A correlation in the Ising ferromagnet on a three-dimensional net with coordination 4

The infinite net has sites A, B and C in each cell (x,y,z). The bonds are A–B, A–B(0,−1,0), A–C, A–C(0,0,−1), B–C(1,0,0), B–C(1,0,−1) and their translates, where a bare letter means cell 0. Each site has a spin + or −, and δᵢⱼ is 1 for equal spins and 0 otherwise. The Boltzmann weight has a factor (5/3)^δᵢⱼ for each bond. Up to a shift of the energy's zero, that is H = −ΣJσᵢσⱼ with βJ = 0.255. Bound ⟨δᵢⱼ⟩ on sites B and C(1,0,0), averaged over the lattice's symmetries, in any periodic Gibbs state.

Bounds are rounded outwards (lower ones down, upper ones up), and the gaps between them come from the printed numbers.

Averaging over lattice symmetries and reversing all spins keeps a state Gibbs. In a Gibbs state any finite set of free sites has Boltzmann probabilities given its boundary (the Dobrushin–Lanford–Ruelle equations), but the boundary's distribution is unknown. So any quantity's average lies between its least and greatest conditional mean, and terms that average to zero by symmetry may be added to it first. The tables give these conditional means, with one boundary state for each distinct row of means, and in each ⟨X⟩ is the wanted average.

Let site 0 = A be free, with the boundary 1 = B, 2 = B(0,−1,0), 3 = C, 4 = C(0,0,−1). Take X = (δ₀₃ + δ₀₄)/2.
boundary | odds +:− | X
++++ | 625:81 | 625/706
+++− | 25:9 | 1/2
+−++ | 25:9 | 25/34
X is least at +++−, so ⟨X⟩ ≥ 1/2. X is greatest at ++++, so ⟨X⟩ ≤ 625/706.

Let sites 0 = C(0,0,−1) and 1 = A be free, with the boundary 2 = A(0,0,−1), 3 = B(−1,0,−1), 4 = B(−1,0,0), 5 = B, 6 = B(0,−1,0), 7 = C. Take X = δ₀₁, Y = (δ₀₂ + δ₀₃ + δ₀₄ + δ₁₇ + δ₄₇)/5 and V = δ₄₇. By symmetry ⟨X⟩ = ⟨Y⟩ and ⟨X⟩ = ⟨V⟩.
boundary | odds ++:+−:−+:−− | X | Y | V | X − (15/29)(X − Y) + (3/29)(X − V) | X + (5/6)(X − Y) − (1/6)(X − V)
++++++ | 15625:2025:2025:729 | 0.8015 | 0.8920 | 1 | 0.828 | 0.7592
+++++− | 625:225:81:81 | 353/506 | 0.5644 | 0 | 0.701 | 0.692
++++−+ | 625:225:81:81 | 353/506 | 97/115 | 1 | 0.742 | 0.626
++++−− | 625:625:81:225 | 425/778 | 230/389 | 0 | 0.626 | 0.418
+++−−+ | 625:625:81:225 | 425/778 | 0.77275 | 1 | 0.616 | 0.433
+++−−− | 5625:15625:729:5625 | 0.4075 | 0.6159 | 0 | 0.557 | 0.166
++−+++ | 625:81:225:81 | 353/506 | 0.5075 | 0 | 0.671 | 0.740
++−++− | 25:9:9:9 | 17/26 | 3/5 | 1 | 0.590 | 0.756
++−+−+ | 25:9:9:9 | 17/26 | 6/13 | 0 | 0.622 | 0.705
++−+−− | 25:25:9:25 | 25/42 | 67/105 | 1 | 0.576 | 0.627
++−−−+ | 25:25:9:25 | 25/42 | 2/5 | 0 | 677/1218 | 0.659
++−−−− | 225:625:81:625 | 425/778 | 0.670 | 1 | 0.563 | 0.519
+−++++ | 625:81:225:81 | 353/506 | 179/253 | 1 | 0.671 | 0.740
+−+++− | 25:9:9:9 | 17/26 | 2/5 | 0 | 0.590 | 0.756
+−++−+ | 25:9:9:9 | 17/26 | 43/65 | 1 | 0.622 | 0.705
+−++−− | 25:25:9:25 | 25/42 | 46/105 | 0 | 0.576 | 0.627
+−+−−+ | 25:25:9:25 | 25/42 | 3/5 | 1 | 677/1218 | 0.659
+−+−−− | 225:625:81:625 | 425/778 | 0.470 | 0 | 0.563 | 0.519
X − (15/29)(X − Y) + (3/29)(X − V) is least at ++−−−+ and +−+−−+, so ⟨X⟩ ≥ 677/1218. X + (5/6)(X − Y) − (1/6)(X − V) is greatest at ++++++, so ⟨X⟩ ≤ 0.7592.

Let sites 0 = C(0,0,−1), 1 = B(−1,0,0) and 2 = A be free, with the boundary 3 = A(0,0,−1), 4 = B(−1,0,−1), 5 = A(−1,0,0), 6 = A(−1,1,0), 7 = C, 8 = B, 9 = B(0,−1,0). Take X = (δ₀₁ + δ₀₂)/2, Y = (δ₀₃ + δ₀₄ + δ₁₇ + δ₂₇)/4 and V = (δ₁₇ + δ₂₇)/2. By symmetry ⟨X⟩ = ⟨Y⟩ and ⟨X⟩ = ⟨V⟩.
boundary | X | Y | V | X − (13/38)(X − Y) + (1/40)(X − V) | X + (9/8)(X − Y) − (5/12)(X − V)
+++++++ | 0.787 | 0.852 | 0.862 | 0.807 | 0.745
++++++− | 317/434 | 0.794 | 0.774 | 0.751 | 0.677
+++++−− | 0.649 | 0.711 | 0.649 | 0.670 | 0.579
++++−++ | 253/370 | 203/370 | 117/370 | 0.647 | 0.683
++++−+− | 21/34 | 341/578 | 257/578 | 0.613 | 0.577
++++−−− | 0.5588 | 0.6267 | 0.5588 | 0.582 | 0.482
+++−++− | 253/370 | 271/370 | 253/370 | 0.700 | 0.629
+++−+−− | 21/34 | 373/578 | 321/578 | 0.629 | 0.561
+++−−+− | 525/914 | 575/914 | 525/914 | 0.593 | 0.513
+++−−−− | 175/326 | 0.663 | 0.687 | 0.576 | 0.457
++−−+−− | 525/914 | 507/914 | 389/914 | 0.5714 | 0.535
++−−−−− | 0.5180 | 0.6941 | 0.7965 | 0.5713 | 0.436
+−+++++ | 0.6725 | 0.6669 | 0.8338 | 0.667 | 0.7460
+−++++− | 0.6437 | 21/34 | 25/34 | 0.632 | 0.711
+−+++−− | 389/642 | 355/642 | 389/642 | 0.588 | 0.665
+−++−++ | 325/514 | 223/514 | 189/514 | 0.5710 | 0.745
+−++−+− | 21/34 | 1/2 | 1/2 | 0.580 | 0.701
+−+−++− | 325/514 | 291/514 | 325/514 | 0.610 | 0.707
X − (13/38)(X − Y) + (1/40)(X − V) is least at +−++−++, so ⟨X⟩ ≥ 0.5710. X + (9/8)(X − Y) − (5/12)(X − V) is greatest at +−+++++, so ⟨X⟩ ≤ 0.7460.

Using every such identity gives a linear program for the boundary states' probabilities. Each row below adds one set of free sites, which replaces any that it contains. Gaps are relative to |⟨δᵢⱼ⟩ − 1/2|, the distance from random states, which is 0.135 at the Monte Carlo estimate ⟨δᵢⱼ⟩ ≈ 0.635.
region added | unknowns | ⟨δᵢⱼ⟩ ≥ | ⟨δᵢⱼ⟩ ≤ | gap | time
each single site | 10 | 0.500 | 0.886 | 286% | <0.01 s
C(0,0,−1), A | 24 | 0.563 | 0.749 | 138% | 0.01 s
B(0,−1,0), A | 38 | 0.566 | 0.746 | 133% | 0.02 s
C(0,0,−1), B(−1,0,0), A | 38 | 0.576 | 0.729 | 113% | 0.02 s
C(0,0,−1), A, C | 68 | 0.586 | 0.726 | 104% | 0.04 s
C(0,0,−1), B(−1,0,0), A, C | 48 | 0.586 | 0.726 | 104% | 0.01 s
C(0,0,−1), B(−1,0,0), A, C, A(0,0,1) | 302 | 0.609 | 0.692 | 61% | 0.2 s
C(0,0,−1), B(−1,0,0), A, C, B(−1,0,1), A(0,0,1) | 302 | 0.611 | 0.692 | 60% | 0.4 s
C(0,0,−1), B(−1,0,0), A, C, B(−1,0,1), A(0,0,1), C(0,0,1) | 334 | 0.613 | 0.690 | 57% | 0.8 s

In row 7, the range is [0.502, 0.755] from one region and its own symmetries alone, the same with identities between single sites and [0.607, 0.692] with those between pairs. The largest shifts, in total variation, that each neighbour alone can cause in a site's distribution sum to as much as 4×4/17 ≈ 0.941, so Dobrushin's criterion proves the Gibbs state unique. With the weight (5/3)^(δᵢⱼ) changed to w^(δᵢⱼ), row 7 gives [0.544, 0.549] at w = 6/5, [0.568, 0.583] at w = 4/3, [0.651, 0.920] at w = 5/2 and [0.667, 0.991] at w = 4.